Bosons with frustrated hopping on the triangular tube at fixed chemical potential: moment bootstrap

Each site of the infinite triangular tube (three legs, joined by a triangle of rungs at every step) holds any number of bosons, n = b†b. A site has 2 leg bonds and 2 rung bonds.
H = Σ_leg (b_i†b_j + h.c.) + 2 Σ_rung (b_i†b_j + h.c.) + 4 Σ n_i(n_i − 1) − 10 Σ n_i.
Bound e, the lowest energy per site over all particle numbers.

Bounds and proved ranges are rounded outwards (lower ends down, upper ends up). Gaps come from the rounded bounds.

For a first lower bound, dropping (b_i + b_j)†(b_i + b_j) ≥ 0 from every bond leaves 4n(n − 1) − 16n on each site. For n = 0, 1, 2, … this convex function starts 0, −16, −24, −24, −16, so e ≥ −24.

Trial states give the upper bounds −16.099 from a mean-field product with ⟨n⟩ = 2.09 and |⟨b⟩| = 1.31; −16.231 from a product of clusters of 3 sites; −16.099, −16.267, −16.339 and −16.369 from matrix-product states of bond dimension 2, 4, 8 and 12.

The bootstrap works with the moments of a large periodic lattice's ground state, which stays a ground state when averaged over the space group, complex conjugation and the global phase. Let 1 be a neighbour of site 0 across a leg bond and 2 be a neighbour across a rung bond, and average over the choices. Then
e = −10⟨n⟩ + 4⟨b†²b²⟩ + 2⟨b₀†b₁⟩ + 4⟨b₀†b₂⟩.
Minimizing this under constraints that the ground state obeys gives a lower bound. For any operators O, the matrix ⟨O†O′⟩ is positive (positivity), and ⟨[H, O]⟩ = 0 (stationarity). As no O can lower the energy, the matrix G(O, O′) = ½⟨O†[H, O′] + O′†[H, O]⟩ is positive too (stability). For example,
G(b, b) = 10⟨n⟩ − 8⟨b†²b²⟩ − 2⟨b₀†b₁⟩ − 4⟨b₀†b₂⟩
G(b†, b†) = −10 + 6⟨n⟩ + 8⟨b†²b²⟩ + 2⟨b₀†b₁⟩ + 4⟨b₀†b₂⟩
G(n, n) = −2⟨b₀†b₁⟩ − 4⟨b₀†b₂⟩
G(b², b²) = 12⟨b†²b²⟩ − 16⟨b†³b³⟩ − 4⟨b₀†²b₀b₁⟩ − 8⟨b₀†²b₀b₂⟩
G(b†b², b†b²) = 2⟨b†²b²⟩ − 14⟨b†³b³⟩ − 8⟨b†⁴b⁴⟩ − 4⟨b₀†²b₀b₁⟩ − 8⟨b₀†²b₀b₂⟩ − 2⟨b₀†³b₀²b₁⟩ − 4⟨b₀†³b₀²b₂⟩
G(b†², b†²) = −24 + 48⟨n⟩ + 84⟨b†²b²⟩ + 16⟨b†³b³⟩ + 8⟨b₀†b₁⟩ + 16⟨b₀†b₂⟩ + 4⟨b₀†²b₀b₁⟩ + 8⟨b₀†²b₀b₂⟩
G(b, b†b²) = 2⟨b†²b²⟩ − 8⟨b†³b³⟩ − 2⟨b₀†²b₀b₁⟩ − 4⟨b₀†²b₀b₂⟩

The first rung is positivity for the operators 1, b₀², b₀³, and b, b† and n on site 0 and its 4 neighbours. Later rungs add stationarity and stability, which grow with the moments in use, and these groups of operators with their adjoints (not counting any that the first rung has):
hops (8 operators): b_i†b_j, n_j on bonds at site 0
far (48 operators): b within five steps
two-step (24 operators): b_i†b_k for two-step paths that contain site 0, other than the hops
cubics (42 operators): b_i, n_i b_i, n_i b_j, b_i†b_j² on the hops' bonds
pairs (17 operators): b_i², b_i b_j there
quartics (25 operators): b_i†²b_i², b_i†²b_i b_j, n_i n_j there
integers: ⟨O†(n₀ − m)(n₀ − m − 1)O′⟩ is positive, for m = 0…3 and O of degree 2 or less
Each dual certificate is checked in interval arithmetic. Its residual is controlled by a priori bounds ⟨b†ᵏbᵏ⟩ ≤ 3.0, 6.0, 11, 14, … for k = 1, 2, …, which follow from G(bᵏ, bᵏ) ≥ 0.

Each row keeps the earlier constraints. Where there was a choice, the first column shows the gap that each candidate would leave, and the best was taken. Gaps to −16.369 are relative to the size of the best trial state's hopping energy, which is 6.95.
gap if added | added | moments | largest matrix | e ≥ | gap | seconds (other candidates excluded)
– | first rung | 11 | 6 | −20.251 | 56% | 0.03
– | stationarity and stability | 17 | 6 | −20.251 | 56% | 0.01
hops 15%, far 56%, two-step 33%, cubics 27%, pairs 56%, quartics 42%, integers 52% | hops | 78 | 14 | −17.441 | 15% | 0.03
far 15%, two-step 12%, cubics 13%, pairs 14%, quartics 11%, integers 15% | quartics | 190 | 39 | −17.139 | 11% | 0.2
far 11%, two-step 7.0%, cubics 9.7%, pairs 11%, integers 11% | two-step | 360 | 63 | −16.857 | 7.0% | 0.4
far 6.9%, cubics 5.7%, pairs 6.9%, integers 7.0% | cubics | 537 | 63 | −16.762 | 5.7% | 0.7
far 4.6%, pairs 5.7%, integers 5.6% | far | 902 | 63 | −16.690 | 4.6% | 3
pairs 4.6%, integers 4.6% | integers | 920 | 63 | −16.689 | 4.6% | 4
– | pairs | 920 | 63 | −16.689 | 4.6% | 4
The last rung has 119 stationarity equations. Its gap is 10% without stability, 7.6% without hops, 7.5%* without quartics, 7.0% without two-step, 6.8% without cubics, 5.6% without far, 5.0% without stationarity and still 4.6% without integers or without pairs. An asterisk means that the solver stalled short of the optimum, and the entry is the best that was certified with those constraints or some of them.

Some optimal moments of the first and last rungs follow. They are uncertified, and quantities at an optimum use their unrounded values. Extremizing a moment on the last rung, with the energy held below the best trial state's, proves a range for it. A dash marks a first-rung moment that isn't in e.
moment | first rung | last rung | proved range
⟨n⟩ | 2.25 | 2.11 | 1.94 to 2.27
⟨b†²b²⟩ | 2.81 | 2.86 | 2.30 to 3.40
⟨b₀†b₁⟩ | −2.25 | −1.72 | −1.87 to −1.35
⟨b₀†b₂⟩ | −1.13 | −0.91 | −0.98 to −0.77
⟨n₀n₁⟩ | – | 4.32 | 3.63 to 5.01
⟨b†³b³⟩ | – | 2.09 | 1.29 to 2.83
At the last optimum, G(b, b†b²)² ≤ G(b, b) G(b†b², b†b²) reads 1.00² ≤ 5.24 × 5.87. The bounds leave open whether the density is exactly 2. In all, −16.689 ≤ e ≤ −16.369. Fitted to the last rung's moments, the operator A ≈ b₀ + 0.35n₀b₀ + 0.46 Σ_leg b_j + 0.43 Σ_rung b_j − 0.18n₀ Σ_leg b_j − 0.0071n₀ Σ_rung b_j + 0.034 Σ_leg n_j b_j + 0.53 Σ_rung n_j b_j has ⟨A†A⟩ = 0.049 before rounding, against 2.1 for its first term alone, so its square is a nearly tight constraint.

With stationarity, stability, hops, quartics and two-step added, at other chemical potentials:
coefficient of Σ n | e ≥ | trial state's e | ⟨n⟩
−6 | −9.41 | −8.98 | 1.28 to 1.82
−8 | −12.88 | −12.41 | 1.54 to 2.08
−12 | −21.36 | −20.83 | 2.06 to 2.60
−14 | −26.37 | −25.80 | 2.32 to 2.85